# Onsager's bound, improved by the squares of the random-phase approximation: one C–C π bond and one Li–C σ bond of vinyllithium with its Li–C2–C3–H5 dihedral at 0°

Vinyllithium (C₂H₃Li, SMILES [Li]C=C, with its heavy atoms numbered from the left), with its Li–C2–C3–H5 dihedral at 0°. Bond lengths in Å: Li–C2 1.88; C2–C3 1.33. We keep 4 electrons in 4 localized RHF/6-31G orbitals, and freeze the other 14. Filled in the mean field: 1 = σ(Li–C2), 2 = π(C2–C3). Empty: 3 = σ*(Li–C2), 4 = π*(C2–C3).

H = Σ h_pq E_pq + ½ Σ (pq|rs) (E_pq E_rs − δ_qr E_ps), where E_pq = a†_p↑ a_q↑ + a†_p↓ a_q↓. It is defined by these rounded integrals, in millihartree, with h_pq = h_qp and (pq|rs) = (qp|rs) = (rs|pq). Any others are zero.
h11 = −1643, h22 = −1431, h33 = −816, h44 = −1250, h13 = 219, h24 = −174
(11|11) = 575, (11|22) = 356, (11|33) = 335, (11|44) = 425, (22|22) = 428, (22|33) = 248, (22|44) = 446, (33|33) = 250, (33|44) = 276, (44|44) = 506
(12|12) = 22, (13|13) = 62, (14|14) = 38, (23|23) = 9, (24|24) = 129, (34|34) = 8
(11|13) = −109, (11|24) = 108, (22|13) = −55, (22|24) = −16, (33|13) = −36, (33|24) = 48, (44|13) = −85, (44|24) = 27
(12|14) = 27, (12|34) = −8, (13|24) = −36, (14|23) = −3, (14|34) = −13, (23|34) = 4

Proved bounds are rounded outwards, the gaps between them come from the printed numbers, and a number after “at most” is rounded up. Means, estimates and other approximate numbers below are rounded one at a time, so a list of them can miss its exact total in the last digit, and one that shows as zero may just be small. The bounds and gains that are used to compare choices come from unrounded coefficients, so a proof with rounded ones can differ from them. Choices that are combined are tuned again together, so their gains do not simply add.

The aim is to bound the lowest energy E of 4 electrons from below, by writing H as nonnegative operators plus a one-electron operator. Write E12 for E_pq with p = 1 and q = 2, n1 = E11, T12 = E12 + E21 and |A|² = A†A.

## The repulsion as a sum of squares

Measure the densities from their mean-field values: δn1 = n1 − 2, δn2 = n2 − 2, δn3 = n3 and δn4 = n4. Let X_pq be δn_p for p = q and T_pq for p < q, and W = ½ Σ (pq|rs) X_pq X_rs, summed over p ≤ q and r ≤ s. Then H − W = Σ h_pq E_pq + J − S. Here J is the mean field's Hartree potential less its Hartree energy, and S = ½ Σ (pr|rq) E_pq is the self-interaction:
J = −3430 + 1862 n1 + 1568 n2 + 1166 n3 + 1742 n4 − 328 T13 + 184 T24
S = 348.5 n1 + 294 n2 + 164.5 n3 + 340.5 n4 − 79 T13 + 21 T24

Completing the square in each X in turn (a Cholesky factorization) writes W as a sum of squares of Hermitian operators, whose weights are all positive: δn1 288, δn2 104, δn3 23, δn4 15, T12 11, T13 11, T14 2.4, T23 3.6, T24 31, T34 1.2. Dropping W, as Onsager did, leaves
H ≥ −3430 − 129.5 n1 − 157 n2 + 185.5 n3 + 151.5 n4 − 30 T13 − 11 T24
A one-electron operator is least when the lowest eigenvectors of its matrix are filled with two electrons each. Its eigenvalues, rounded down, are −157.4, −132.4, 151.8 and 188.3, so E ≥ −3430 − 2·157.4 − 2·132.4 = −4009.6. Here and below, weights and slacks are shown rounded, but the weights' signs and the bounds on the eigenvalues were checked in exact arithmetic.

## A trial state

H is small enough to diagonalize numerically, so we use the ground state and its energy to choose a short trial state, allowing up to seven configurations and 26 determinants in all. For an upper bound, mix these configurations, where |2↑0↓⟩ means a†_1↑ a†_1↓ a†_2↑ a†_4↓ acting on the vacuum, and so on:
φ1 = |2200⟩
φ2 = |2002⟩
φ3 = |0220⟩
φ4 = |↑↑↓↓⟩ + |↑↓↑↓⟩ − 2|↑↓↓↑⟩ − 2|↓↑↑↓⟩ + |↓↑↓↑⟩ + |↓↓↑↑⟩
φ5 = |0202⟩
φ6 = |0022⟩
φ7 = |2↑0↓⟩ − |2↓0↑⟩
The determinant |2200⟩ has the energy −2·1643 − 2·1431 + 575 + 428 + 4·356 − 2·22 = −3765. By the Slater–Condon rules, the lower triangle of ⟨φi|H + 3765|φj⟩ is
φ1: 0
φ2: 129, 684
φ3: 62, 0, 923
φ4: 216, 168, 168, 9294
φ5: 38, 22, 8, −48, 863
φ6: 0, 62, 129, 216, 9, 1477
φ7: −2, 84, 0, 180, −54, 0, 900
Take ψ = 50 φ1 − 9 φ2 − 3 φ3 − φ4 − 2 φ5 + φ6 + φ7. Then ⟨ψ|H + 3765|ψ⟩ = −84552 and ⟨ψ|ψ⟩ = 2609, so E ≤ −3765 − 84552/2609 ≤ −3797.4.

## Where the slack is

Dropping W treats every X as if it could stay at zero. But in |2200⟩ a transition density T_ia, from an orbital i to an emptier orbital a, has ⟨T_ia²⟩ = n_i − n_a, so the loss should be near ½ Σ (n_i − n_a)(ia|ia) = 62 + 38 + 9 + 129 = 238. The bounds are in fact about 212.2 apart, of which ⟨W⟩ in ψ is 180.6, and 31.5 is the one-electron operator's mean in ψ above its minimum. Rounding accounts for the remaining 0.1.

## Squares that nearly vanish on the ground state

The de-excitation E_ia gives zero on the mean-field state, so a square built around it wastes little. With a little T_ia added, w E_ia + c T_ia = (w + c) E_ia + c E_ai has the form of an annihilation operator of the random-phase approximation. For any C = Σ c_pq X_pq and w > 0,
|w E_ia + C|²/w = w E_ai E_ia + ½ (T_ia C + C T_ia) + C²/w + ½ [E_ai − E_ia, C].
The two middle terms come out of W. The commutator is a one-electron operator, by [E_pq, E_rs] = δ_qr E_ps − δ_ps E_rq. The first term has to be paid for by the gap between the two orbitals' levels, which are the coefficients of n_i and n_a in the bound on H above. The operator E_ai E_ia is at most 2, and vanishes if a is empty or i is full, so for any split w = u + v with u, v ≥ 0,
2u (2 − n_i) + 2v n_a − w E_ai E_ia ≥ 0.
Subtracting this from H raises level i by 2u and lowers level a by 2v. For an estimate take C = c T_ia alone. It uses up the term ½ K T_ia² of W, where K = (ia|ia), when c + c²/w = K/2, and its commutator c (n_a − n_i) then gains c for each electron that i has more than a. The levels meet when 2w + 2c reaches their gap Δ, which gives c = KΔ/(2K + 2Δ).

| excitation i → a | K | Δ | c | w | estimated gain |
| --- | --- | --- | --- | --- | --- |
| 1 → 3 | 62 | 315 | 26 | 132 | 52 |
| 1 → 4 | 38 | 281 | 16.7 | 124 | 33 |
| 2 → 3 | 9 | 342.5 | 4.4 | 167 | 9 |
| 2 → 4 | 129 | 308.5 | 45.5 | 109 | 91 |

Excitations that share an orbital have to share its distance from the Fermi level, so begin with the best set that share none, leaving out any that gains under a tenth as much as the largest. That is 1 → 3 and 2 → 4, for an estimated gain of 143. Once T_ia² is used up, W can stay positive only if its other terms with T_ia go too. So each further X_pq enters C with about (ia|pq)/(1 + 2c/w), less whatever any other squares already take of that coupling. Since all the levels have to fit around one Fermi level, we take w and its split into u and v from a numerical optimization of every coefficient, and then tune them to suit this rule for C.

For 1 → 3 take u = 57 and v = 57:
228 − 114 n1 + 114 n3 − 114 E31E13 ≥ 0
|114 E13 + C13|²/114 ≥ 0, with C13 = 24.5 T13 − 69 δn1 − 40 δn2 − 22 δn3 − 58 δn4 − 11.3 T24
½ [E31 − E13, C13] = −24.5 n1 + 24.5 n3 − 23.5 T13

For 2 → 4 take u = 61 and v = 48:
244 − 122 n2 + 96 n4 − 109 E42E24 ≥ 0
|109 E24 + C24|²/109 ≥ 0, with C24 = 44.8 T24 + 52 δn1 − 13 δn2 + 24 δn3 + 8 δn4 − 10.8 T13
½ [E42 − E24, C24] = −44.8 n2 + 44.8 n4 − 10.5 T24

Subtract all these nonnegative operators from H. An exact Cholesky factorization confirms that what remains of W is still a sum of squares. Its terms in the T_ia² are roughly
0.16 T13² + 19 T14² + 4.5 T23² + 0.17 T24²
Dropping it leaves
H ≥ −3902 + 9 n1 + 9.8 n2 + 47 n3 + 10.7 n4 − 6.5 T13 − 0.5 T24
Its eigenvalues, rounded down, are 7.9, 9.5, 10.9 and 48, so E ≥ −3902 + 2·7.9 + 2·9.5 = −3867.2.

The lower bound is at most 69.8 below the upper bound. Evaluating each nonnegative part in ψ shows where that slack lies.

| part | slack |
| --- | --- |
| the bound on E31E13 | 1.5 |
| the square for 1 → 3 | 4.9 |
| the bound on E42E24 | 7.4 |
| the square for 2 → 4 | 6.2 |
| what remains of W | 46.5 |
| the one-electron part | 3.3 |

## What to add next

- A square for another excitation takes its exchange integral out of W, but competes for the same gaps.
- The bound on E_ai E_ia is loose when both electrons have moved from i to a. Squares of pair operators can put that slack to use. A plain square leaves a loss of K − 2c = K²/(K + Δ), which is roughly twice the pair's true correlation energy, so they should win back about half of that.
- Any sum q of the δn is an integer, so q(q + 1) ≥ 0 and q(q − 1) ≥ 0. Subtracting a multiple of the first spends some of W to lower those orbitals' levels, and of the second to raise them, which can leave more room for u and v.
- A leftover term in T_ia lets the one-electron part mix i and a without paying any repulsion. Centring the squares on another density adds that density's potential, which can cancel the term.

With every coefficient optimized numerically, the inequalities used so far would give about −3864.3. The table has a selection of candidates. The last column is how much each candidate would add to that, optimized in the same way (computed, not proved).

| candidate | evidence | gain |
| --- | --- | --- |
| a square for 1 → 4 | what remains of W's T14² term is 34 in ψ, and level 4 is now 2 above level 1 | 12.8 |
| a square for 2 → 3 | what remains of W's T23² term is 9 in ψ, and level 3 is now 37 above level 2 | 5.5 |
| pair squares for 1 → 3 | ½ K²/(K + Δ) ≈ 5.1 | 5.2 |
| pair squares for 2 → 4 | ½ K²/(K + Δ) ≈ 19.0 | 10.9 |
| a downward shift of levels 2 and 4 | now at 10 and 11 | 0.0 |
| an upward shift of levels 2 and 4 | now at 10 and 11 | 0.0 |
| new centres | T13 has the coefficient −7, and level 3 is now 38 above level 1 | 1.5 |

Go through the best candidates in order of gain, keeping each that still adds enough to those already kept, up to three now and two more in a second and last round. What counts as enough is set afresh in each round, from its best gain and the distance to the upper bound. Take a square for 1 → 4, pair squares for 2 → 4 and a square for 2 → 3, for a bound of about −3831.4.

After that the others would add: pair squares for 1 → 3, 7.9; a downward shift of levels 2 and 4, 0.0; an upward shift of levels 2 and 4, 0.0; new centres, 8.4.

Take new centres and pair squares for 1 → 3 as well, for a bound of about −3817.9.

## The improved proof

Start again from Onsager's form of H, with new weights and with operators D in place of the C. The weights are found as before, and the D follow the same rule as the C. With that rule and the rounding, the proof can fall short of the optimized bound.

With the pair operator P_p = a_p↓ a_p↑, the bound on E_ai E_ia still holds after subtracting 2u |P_i†|² + 2v |P_a|². Put in their place 2u |P_i† + t P_a†|² + 2v |P_a + t P_i|², which nearly vanish if −t is near the amplitude for moving the pair from i to a. Since 2 (P_a†P_i + P_i†P_a) = T_ia² − 2 E_ai E_ia + n_a − n_i, 2|P_i|² ≤ n_i and 2|P_a†|² ≤ 2 − n_a, that gives
2u (2 − n_i) + 2v n_a + ½ s (T_ia² + n_a − n_i) + u t² (2 − n_a) + v t² n_i − w E_ai E_ia ≥ 0,
where s = 2 (u + v) t and w = u + v + s. We round u t² and v t² up.

For 1 → 3 take u = 20, v = 49 and s = 27, so that t ≈ 0.20:
81.6 − 51.6 n1 + 110.7 n3 + 13.5 T13² − 96 E31E13 ≥ 0
|96 E13 + D13|²/96 ≥ 0, with D13 = 13.8 T13 − 74 δn1 − 46 δn2 − 23 δn3 − 65 δn4 − 10.6 T24
½ [E31 − E13, D13] = −13.8 n1 + 13.8 n3 − 25.5 T13

For 2 → 4 take u = 71, v = 22 and s = 38, so that t ≈ 0.20:
290 − 160 n2 + 60 n4 + 19 T24² − 131 E42E24 ≥ 0
|131 E24 + D24|²/131 ≥ 0, with D24 = 34.9 T24 + 60 δn1 − 17 δn2 + 28 δn3 + 8 δn4 − 14.5 T13
½ [E42 − E24, D24] = −34.9 n2 + 34.9 n4 − 12.5 T24

For 1 → 4 take u = 46 and v = 0:
184 − 92 n1 − 46 E41E14 ≥ 0
|46 E14 + D14|²/46 ≥ 0, with D14 = 14.4 T14 + 17 T12 − 1.5 T23 − 8 T34
½ [E41 − E14, D14] = −14.4 n1 + 14.4 n4 + 4 T13 + 8.5 T24

For 2 → 3 take u = 0 and v = 11:
22 n3 − 11 E32E23 ≥ 0
|11 E23 + D23|²/11 ≥ 0, with D23 = 3.3 T23 + T12 − 0.4 T14 + 2 T34
½ [E32 − E23, D23] = −3.3 n2 + 3.3 n3 + 0.5 T13 − T24

To recentre, replace each X by X − x in the D and in what remains of W, and each E_ia in its square by E_ia − x_ia/2. These squares stay nonnegative, and the commutators don't change. The x are tuned numerically along with the weights, and x_ia tends to have the opposite sign to the leftover coefficient of T_ia:
−0.06 for δn1, −0.08 for δn2, 0.06 for δn3, 0.08 for δn4, 0.1 for T13, 0.06 for T24
The old squares minus the new ones is linear in the X, and joins the one-electron part. It is Σ (pq|rs) x_pq (X_rs − ½ x_rs) + ½ Σ (w − 2s) x_ia (T_ia − ½ x_ia). That comes to
48.7143 − 13.3 n1 − 11.5 n2 − 3.58 n3 − 11.02 n4 + 8.12 T13 + 5.63 T24

Subtract all these nonnegative operators from H. An exact Cholesky factorization confirms that what remains of W is still a sum of squares. Its terms in the T_ia² are roughly
0.11 T13² + 0.078 T14² + 0.16 T23² + 0.13 T24²
Dropping it leaves
H ≥ −3936.8857 + 29 n1 + 29.7 n2 + 32.12 n3 + 31.18 n4 − 0.88 T13 − 0.37 T24
Its eigenvalues, rounded down, are 28.7, 29.6, 31.2 and 32.3, so E ≥ −3936.8857 + 2·28.7 + 2·29.6 = −3820.2857.

The lower bound is at most 22.9 below the upper bound. Evaluating each nonnegative part in ψ shows where that slack lies.

| part | slack |
| --- | --- |
| the bound on E31E13 | 2.9 |
| the square for 1 → 3 | 2.6 |
| the bound on E42E24 | 0.7 |
| the square for 2 → 4 | 1.4 |
| the bound on E41E14 | 1.2 |
| the square for 1 → 4 | 6.4 |
| the bound on E32E23 | 0.3 |
| the square for 2 → 3 | 2.0 |
| what remains of W | 4.4 |
| the one-electron part | 0.9 |
| rounding of the total and of the rows above | 0.1 |

## Result

So, rounding outwards, −3820.3 ≤ E ≤ −3797.4 is proved for this Hamiltonian. The window is 22.9 millihartree wide, against the 32.4 by which the upper bound lies below the mean-field determinant. Diagonalizing in floating point gives E ≈ −3798.3, which isn't part of the proof.

# The same method for two Ge–H σ bonds of digermane with its Ge2–H8 bond stretched to 3.65 Å

Digermane (Ge₂H₆, SMILES [GeH3][GeH3], with its heavy atoms numbered from the left), with its Ge2–H8 bond stretched from 1.50 to 3.65 Å. Bond lengths in Å: Ge2–H6 1.50. We keep 4 electrons in 4 localized RHF/def2-SVP orbitals, and freeze the other 66. Filled in the mean field: 1 = σ(Ge2–H6), 2 = σ(Ge2–H8). Empty: 3 = σ*(Ge2–H8), 4 = σ*(Ge2–H6). The exchange integrals (pq|pq) listed below are rounded up, to keep the repulsion positive.

H = Σ h_pq E_pq + ½ Σ (pq|rs) (E_pq E_rs − δ_qr E_ps), where E_pq = a†_p↑ a_q↑ + a†_p↓ a_q↓. It is defined by these rounded integrals, in millihartree, with h_pq = h_qp and (pq|rs) = (qp|rs) = (rs|pq). Any others are zero.
h11 = −1526, h22 = −978, h33 = −966, h44 = −873, h12 = −8, h13 = −13, h14 = 50, h23 = −63, h24 = −42, h34 = −57
(11|11) = 568, (11|22) = 185, (11|33) = 254, (11|44) = 486, (22|22) = 342, (22|33) = 305, (22|44) = 193, (33|33) = 322, (33|44) = 258, (44|44) = 460
(12|12) = 7, (13|13) = 16, (14|14) = 115, (23|23) = 128, (24|24) = 10, (34|34) = 17
(11|12) = −10, (11|13) = −7, (11|14) = −84, (11|23) = 75, (11|24) = 32, (11|34) = −5, (22|12) = 6, (22|13) = 13, (22|14) = 19, (22|23) = −79, (22|24) = −9, (22|34) = 17, (33|12) = 5, (33|13) = 5, (33|14) = 30, (33|23) = −14, (33|24) = −2, (33|34) = 7, (44|12) = −6, (44|13) = −1, (44|14) = −73, (44|23) = 75, (44|24) = 26, (44|34) = −5
(12|13) = 9, (12|14) = 13, (12|23) = 5, (12|24) = 3, (12|34) = 7, (13|14) = 3, (13|24) = 6, (13|34) = 13, (14|23) = 13, (14|24) = −7, (14|34) = 4, (23|24) = 16, (23|34) = −10, (24|34) = 8

The aim is to bound the lowest energy E of 4 electrons from below, by writing H as nonnegative operators plus a one-electron operator.

## The repulsion as a sum of squares

Measure the densities from their mean-field values: δn1 = n1 − 2, δn2 = n2 − 2, δn3 = n3 and δn4 = n4. Then H − W = Σ h_pq E_pq + J − S.
J = −2560 + 1506 n1 + 1054 n2 + 1118 n3 + 1358 n4 − 8 T12 + 12 T13 − 130 T14 − 8 T23 + 46 T24 + 24 T34
S = 353 n1 + 243.5 n2 + 241.5 n3 + 301 n4 − 5.5 T12 + 3.5 T13 − 70.5 T14 − 38 T23 + 10 T24 + 10.5 T34

Completing the square in each X in turn (a Cholesky factorization) writes W as a sum of squares of Hermitian operators, whose weights are all positive: δn1 284, δn2 141, δn3 17, δn4 17, T12 3.2, T13 1.2, T14 16, T23 17, T24 1.5, T34 0.30. Dropping W, as Onsager did, leaves
H ≥ −2560 − 373 n1 − 167.5 n2 − 89.5 n3 + 184 n4 − 10.5 T12 − 4.5 T13 − 9.5 T14 − 33 T23 − 6 T24 − 43.5 T34
Its eigenvalues, rounded down, are −373.9, −180.1, −83 and 190.8, so E ≥ −2560 − 2·373.9 − 2·180.1 = −3668.

## A trial state

H is small enough to diagonalize numerically, so we use the ground state and its energy to choose a short trial state, allowing up to seven configurations and 26 determinants in all. For an upper bound, mix these configurations, where |2↑↓0⟩ means a†_1↑ a†_1↓ a†_2↑ a†_3↓ acting on the vacuum, and so on:
φ1 = |2200⟩
φ2 = |2020⟩
φ3 = |0202⟩
φ4 = |2↑↓0⟩ − |2↓↑0⟩
φ5 = |20↑↓⟩ − |20↓↑⟩
φ6 = |0022⟩
φ7 = |↑↓↑↓⟩ − |↑↓↓↑⟩ − |↓↑↑↓⟩ + |↓↑↓↑⟩
The determinant |2200⟩ has the energy −2·1526 − 2·978 + 568 + 342 + 4·185 − 2·7 = −3372. By the Slater–Condon rules, the lower triangle of ⟨φi|H + 3372|φj⟩ is
φ1: 0
φ2: 128, 262
φ3: 115, 0, 1224
φ4: −2, 128, 0, 464
φ5: 32, −126, 0, −6, 1346
φ6: 0, 115, 128, 0, −6, 1474
φ7: −38, 2, 2, −44, −62, −38, 2398
Take ψ = 50 φ1 − 23 φ2 − 5 φ3 + 5 φ4 − 3 φ5 + 2 φ6 + φ7. Then ⟨ψ|H + 3372|ψ⟩ = −225142 and ⟨ψ|ψ⟩ = 3130, so E ≤ −3372 − 225142/3130 ≤ −3443.9.

## Where the slack is

Dropping W treats every X as if it could stay at zero. But in |2200⟩ a transition density T_ia, from an orbital i to an emptier orbital a, has ⟨T_ia²⟩ = n_i − n_a, so the loss should be near ½ Σ (n_i − n_a)(ia|ia) = 16 + 115 + 128 + 10 = 269. The bounds are in fact about 224.1 apart, of which ⟨W⟩ in ψ is 164.9, and 59.1 is the one-electron operator's mean in ψ above its minimum. Rounding accounts for the remaining 0.1.

## Squares that nearly vanish on the ground state

| excitation i → a | K | Δ | c | w | estimated gain |
| --- | --- | --- | --- | --- | --- |
| 1 → 3 | 16 | 283.5 | 7.6 | 134 | 15 |
| 1 → 4 | 115 | 557 | 47.7 | 231 | 95 |
| 2 → 3 | 128 | 78 | 24 | 15 | 48 |
| 2 → 4 | 10 | 351.5 | 5 | 171 | 10 |

Excitations that share an orbital have to share its distance from the Fermi level, so begin with the best set that share none, leaving out any that gains under a tenth as much as the largest. That is 1 → 4 and 2 → 3, for an estimated gain of 143. Once T_ia² is used up, W can stay positive only if its other terms with T_ia go too. So each further X_pq enters C with about (ia|pq)/(1 + 2c/w), less whatever any other squares already take of that coupling.

For 1 → 4 take u = 100 and v = 45:
400 − 200 n1 + 90 n4 − 145 E41E14 ≥ 0
|145 E14 + C14|²/145 ≥ 0, with C14 = 44 T14 − 53 δn1 + 12.5 δn2 + 18.8 δn3 − 46.1 δn4 + 8 T12 + 1.9 T13 + 6.9 T23 − 4.5 T24 + 2.6 T34
½ [E41 − E14, C14] = −44 n1 + 44 n4 + 2.25 T12 − 1.3 T13 − 3.45 T14 + 4 T24 + 0.95 T34

For 2 → 3 take u = 3 and v = 3:
12 − 6 n2 + 6 n3 − 6 E32E23 ≥ 0
|6 E23 + C23|²/6 ≥ 0, with C23 = 16.7 T23 + 12.1 δn1 − 12.2 δn2 − 2.4 δn3 + 12 δn4 + 0.6 T12 + 0.3 T14 + 2.5 T24 − 1.6 T34
½ [E32 − E23, C23] = −16.7 n2 + 16.7 n3 + 0.3 T13 − 4.9 T23 + 0.8 T24 + 1.25 T34

Subtract all these nonnegative operators from H. An exact Cholesky factorization confirms that what remains of W is still a sum of squares. Its terms in the T_ia² are roughly
8.0 T13² + 0.13 T14² + 0.49 T23² + 3.8 T24²
Dropping it leaves
H ≥ −2972 − 129 n1 − 144.8 n2 − 112.2 n3 + 50 n4 − 12.75 T12 − 3.5 T13 − 6.05 T14 − 28.1 T23 − 10.8 T24 − 45.7 T34
Its eigenvalues, rounded down, are −170.5, −125.4, −102.4 and 62.1, so E ≥ −2972 − 2·170.5 − 2·125.4 = −3563.8.

The lower bound is at most 119.9 below the upper bound.

| part | slack |
| --- | --- |
| the bound on E41E14 | 3.5 |
| the square for 1 → 4 | 9.8 |
| the bound on E32E23 | 2.1 |
| the square for 2 → 3 | 21.0 |
| what remains of W | 31.3 |
| the one-electron part | 52.2 |

## What to add next

With every coefficient optimized numerically, the inequalities used so far would give about −3561.6. The table has a selection of candidates. The last column is how much each candidate would add to that, optimized in the same way (computed, not proved).

| candidate | evidence | gain |
| --- | --- | --- |
| a square for 1 → 3 | what remains of W's T13² term is 13 in ψ, and level 3 is now 17 above level 1 | 3.8 |
| a square for 2 → 4 | what remains of W's T24² term is 6 in ψ, and level 4 is now 195 above level 2 | 14.9 |
| pair squares for 1 → 4 | ½ K²/(K + Δ) ≈ 9.8 | 9.1 |
| pair squares for 2 → 3 | ½ K²/(K + Δ) ≈ 39.8 | 6.7 |
| a downward shift of levels 1 and 4 | now at −129 and 50 | 0.0 |
| an upward shift of levels 2 and 3 | now at −145 and −112 | 0.0 |
| new centres | T23 has the coefficient −28, and level 3 is now 33 above level 2 | 53.7 |

Take new centres, for a bound of about −3507.9. We also tried a square for 2 → 4 on top of that, but the gain was only 4.1.

After that the others would add: a square for 1 → 3, 7.4; a square for 2 → 4, 4.1; pair squares for 1 → 4, 9.2; pair squares for 2 → 3, 7.7; a downward shift of levels 1 and 4, 0.0; an upward shift of levels 2 and 3, 0.0.

Take pair squares for 1 → 4 and pair squares for 2 → 3 as well, for a bound of about −3490.9.

## The improved proof

Start again from Onsager's form of H, with new weights and with operators D in place of the C.

For 1 → 4 take u = 70, v = 73 and s = 41, so that t ≈ 0.14:
283 − 158.9 n1 + 165 n4 + 20.5 T14² − 184 E41E14 ≥ 0
|184 E14 + D14|²/184 ≥ 0, with D14 = 31.5 T14 − 63.9 δn1 + 15.5 δn2 + 22.6 δn3 − 55.7 δn4 + 9.6 T12 + 2.2 T13 + 7.5 T23 − 5.5 T24 + 3.2 T34
½ [E41 − E14, D14] = −31.5 n1 + 31.5 n4 + 2.75 T12 − 1.6 T13 − 4.1 T14 + 4.8 T24 + 1.1 T34

For 2 → 3 take u = 5, v = 5 and s = 11, so that t ≈ 0.55:
23.2 − 13.9 n2 + 13.9 n3 + 5.5 T23² − 21 E32E23 ≥ 0
|21 E23 + D23|²/21 ≥ 0, with D23 = 25.9 T23 + 23.1 δn1 − 23.1 δn2 − 4.6 δn3 + 22.9 δn4 + 1.2 T12 − 0.1 T13 + 0.9 T14 + 4.7 T24 − 3 T34
½ [E32 − E23, D23] = −25.9 n2 + 25.9 n3 + 0.05 T12 + 0.6 T13 − 9.25 T23 + 1.5 T24 + 2.35 T34

To recentre, replace each X by X − x in the D and in what remains of W, and each E_ia in its square by E_ia − x_ia/2. The x are tuned numerically along with the weights, and x_ia tends to have the opposite sign to the leftover coefficient of T_ia:
−0.04 for δn1, −0.46 for δn2, 0.44 for δn3, 0.04 for δn4, 0.28 for T12, 0.02 for T13, −0.02 for T14, −0.04 for T23, 0.1 for T24, 0.26 for T34
The old squares minus the new ones is linear in the X, and joins the one-electron part. It is Σ (pq|rs) x_pq (X_rs − ½ x_rs) + ½ Σ (w − 2s) x_ia (T_ia − ½ x_ia). That comes to
−17.9734 + 21.02 n1 − 14.56 n2 + 4.62 n3 + 21.76 n4 + 3.4 T12 + 3.22 T13 + 5.1 T14 + 25.22 T23 + 6.56 T24 + 3.02 T34

Subtract all these nonnegative operators from H. An exact Cholesky factorization confirms that what remains of W is still a sum of squares. Its terms in the T_ia² are roughly
8.0 T13² + 0.069 T14² + 0.35 T23² + 3.8 T24²
Dropping it leaves
H ≥ −2884.1734 − 161.58 n1 − 142.26 n2 − 124.68 n3 + 9.26 n4 − 9.9 T12 − 0.28 T13 − 0.3 T14 + 1.47 T23 − 5.74 T24 − 43.93 T34
Its eigenvalues, rounded down, are −165.8, −138.3, −137.8 and 22.5, so E ≥ −2884.1734 − 2·165.8 − 2·138.3 = −3492.3734.

The lower bound is at most 48.5 below the upper bound.

| part | slack |
| --- | --- |
| the bound on E41E14 | 2.1 |
| the square for 1 → 4 | 2.0 |
| the bound on E32E23 | 0.6 |
| the square for 2 → 3 | 5.4 |
| what remains of W | 30.6 |
| the one-electron part | 7.7 |
| rounding of the total and of the rows above | 0.1 |

## Result

So, rounding outwards, −3492.4 ≤ E ≤ −3443.9 is proved for this Hamiltonian. The window is 48.5 millihartree wide, against the 71.9 by which the upper bound lies below the mean-field determinant. Diagonalizing in floating point gives E ≈ −3445.0, which isn't part of the proof.